Temple–Kato bounds from the top down for a well between two plateaus

(a) A particle on the line has H = −d²/dx² + V with V = 20 tanh⁴x − tanh²x − tanh x (ħ²/2m = 1). E₀ < E₁ < … are its levels. Starting from a crude lower bound on E₂, enclose E₁ and then E₀.
(b) As in (a), with V = 36 tanh⁴x − tanh²x − tanh x.

Bounds are rounded outwards (lower ones down, upper ones up). Gaps and percentages come from the rounded numbers as printed.

(a) Put t = tanh x ∈ (−1, 1), so that t′ = 1 − t² and V = 20t⁴ − t² − t, which tends to 20 on the left and 18 on the right.

Let E₂ mean the edge of the continuum if there is no third level. The Rosen–Morse potential V₀ = 20t² − t has levels eₙ = 20 − (4 − n)² − (1/4)/(4 − n)² while 4 − n > √2/2, and a continuum from 19. Since
  V − V₀ + 441/80 = 20t⁴ − 21t² + 441/80 = 20(t² − 21/40)² ≥ 0
min–max gives E₂ ≥ 255/16 − 441/80 = 417/40 > 31/3.

Write η for a state's mean energy and σ² for its variance. For χ = tφ with φ = (sech x)^(5/2), (H − 7)χ = (20t⁵ − 67t³/4 − t² + 5t/2)φ. Averaging over the normalized φ², (n + 5)⟨tⁿ⁺¹⟩ = n⟨tⁿ⁻¹⟩, so ⟨t²⟩ = 1/6, ⟨t³⟩ = 0, ⟨t⁴⟩ = 1/16, ⟨t⁵⟩ = 0, ⟨t⁶⟩ = 1/32, ⟨t⁷⟩ = 0, ⟨t⁸⟩ = 7/384 and ⟨t¹⁰⟩ = 3/256. Then
  ‖χ‖² = ⟨t²⟩ = 1/6
  (χ, (H − 7)χ) = ⟨20t⁶ − 67t⁴/4 − t³ + 5t²/2⟩ = 5/8 − 67/64 + 5/12 = −1/192
  ‖(H − 7)χ‖² = ⟨400t¹⁰ − 670t⁸ − 40t⁷ + 6089t⁶/16 + 67t⁵/2 − 331t⁴/4 − 5t³ + 25t²/4⟩ = 75/16 − 2345/192 + 6089/512 − 331/64 + 25/24 = 121/512
so η₁ = 7 + (−1/192)/(1/6) = 223/32 and σ₁² = (121/512)/(1/6) − (1/32)² = 1451/1024. As (H − E₁)(H − 31/3) ≥ 0, E₁ ≥ 223/32 − (1451/1024)/(31/3 − 223/32) = 16919/2584 > 6.547.

Now E₁ ≥ 13/2 serves in Temple's inequality for the lowest level. For ψ = φ = sech³x, (H − 3)ψ = (20t⁴ − 13t² − t)φ. Averaging over the normalized φ², (n + 6)⟨tⁿ⁺¹⟩ = n⟨tⁿ⁻¹⟩, so ⟨t⟩ = 0, ⟨t²⟩ = 1/7, ⟨t³⟩ = 0, ⟨t⁴⟩ = 1/21, ⟨t⁵⟩ = 0, ⟨t⁶⟩ = 5/231 and ⟨t⁸⟩ = 5/429. Then
  (ψ, (H − 3)ψ) = ⟨20t⁴ − 13t² − t⟩ = 20/21 − 13/7 = −19/21
  ‖(H − 3)ψ‖² = ⟨400t⁸ − 520t⁶ − 40t⁵ + 169t⁴ + 26t³ + t²⟩ = 2000/429 − 2600/231 + 169/21 + 1/7 = 436/273
so η = 3 − 19/21 = 44/21 and σ² = 436/273 − (19/21)² = 4463/5733. Thus E₀ ≥ 44/21 − (4463/5733)/(13/2 − 44/21) = 4614/2405 > 1.918.

Since E₀ ≤ 44/21, also (H − 44/21)(H − E₁) ≥ 0, and χ gives Kato's E₁ ≤ 223/32 + (1451/1024)/(223/32 − 44/21) < 7.260.

So 1.918 ≤ E₀ ≤ 2.096, a gap of 7.8% of the zero-point energy (2.27). Numerically (uncertified) E₀ ≈ 2.0333. On the same scale the lower bound misses it by 5.1%, and the upper by 2.8%. The interval 6.547 ≤ E₁ ≤ 7.260, around the numerical 6.9002, is 15% of the numerical spacing.

(b) Put t = tanh x ∈ (−1, 1), so that t′ = 1 − t² and V = 36t⁴ − t² − t, which tends to 36 on the left and 34 on the right.

The Rosen–Morse potential V₀ = 30t² − 5t/4 has levels eₙ = 30 − (5 − n)² − (25/64)/(5 − n)² while 5 − n > √10/4, and a continuum from 115/4. Since
  V − V₀ + 259/36 = 36t⁴ − 31t² + t/4 + 259/36 = (t + 2/3)²[36(t − 2/3)² + 3/16] + 13t²/16 ≥ 0
min–max gives E₂ ≥ 12071/576 − 259/36 = 7927/576 > 27/2.

For χ = tφ with φ = (sech x)^(7/2), (H − 9)χ = (36t⁵ − 103t³/4 − t² + 7t/2)φ. Averaging over the normalized φ², (n + 7)⟨tⁿ⁺¹⟩ = n⟨tⁿ⁻¹⟩, so ⟨t²⟩ = 1/8, ⟨t³⟩ = 0, ⟨t⁴⟩ = 3/80, ⟨t⁵⟩ = 0, ⟨t⁶⟩ = 1/64, ⟨t⁷⟩ = 0, ⟨t⁸⟩ = 1/128 and ⟨t¹⁰⟩ = 9/2048. Then
  ‖χ‖² = ⟨t²⟩ = 1/8
  (χ, (H − 9)χ) = ⟨36t⁶ − 103t⁴/4 − t³ + 7t²/2⟩ = 9/16 − 309/320 + 7/16 = 11/320
  ‖(H − 9)χ‖² = ⟨1296t¹⁰ − 1854t⁸ − 72t⁷ + 14641t⁶/16 + 103t⁵/2 − 717t⁴/4 − 7t³ + 49t²/4⟩ = 729/128 − 927/64 + 14641/1024 − 2151/320 + 49/32 = 1629/5120
so η₁ = 9 + (11/320)/(1/8) = 371/40 and σ₁² = (1629/5120)/(1/8) − (11/40)² = 7903/3200. As (H − E₁)(H − 27/2) ≥ 0, E₁ ≥ 371/40 − (7903/3200)/(27/2 − 371/40) = 23499/2704 > 8.690.

Now E₁ ≥ 17/2 serves in Temple's inequality for the lowest level. For ψ = φ = sech⁴x, (H − 4)ψ = (36t⁴ − 21t² − t)φ. Averaging over the normalized φ², (n + 8)⟨tⁿ⁺¹⟩ = n⟨tⁿ⁻¹⟩, so ⟨t⟩ = 0, ⟨t²⟩ = 1/9, ⟨t³⟩ = 0, ⟨t⁴⟩ = 1/33, ⟨t⁵⟩ = 0, ⟨t⁶⟩ = 5/429 and ⟨t⁸⟩ = 7/1287. Then
  (ψ, (H − 4)ψ) = ⟨36t⁴ − 21t² − t⟩ = 12/11 − 7/3 = −41/33
  ‖(H − 4)ψ‖² = ⟨1296t⁸ − 1512t⁶ − 72t⁵ + 441t⁴ + 42t³ + t²⟩ = 1008/143 − 2520/143 + 147/11 + 1/9 = 3734/1287
so η = 4 − 41/33 = 91/33 and σ² = 3734/1287 − (41/33)² = 6407/4719. Thus E₀ ≥ 91/33 − (6407/4719)/(17/2 − 91/33) = 37265/14781 > 2.521.

Since E₀ ≤ 91/33, also (H − 91/33)(H − E₁) ≥ 0, and χ gives Kato's E₁ ≤ 371/40 + (7903/3200)/(371/40 − 91/33) < 9.654.

So 2.521 ≤ E₀ ≤ 2.758, a gap of 8.3% of the zero-point energy (2.87). Numerically (uncertified) E₀ ≈ 2.6896. On the same scale the lower bound misses it by 5.9%, and the upper by 2.4%. The interval 8.690 ≤ E₁ ≤ 9.654, around the numerical 9.1890, is 15% of the numerical spacing.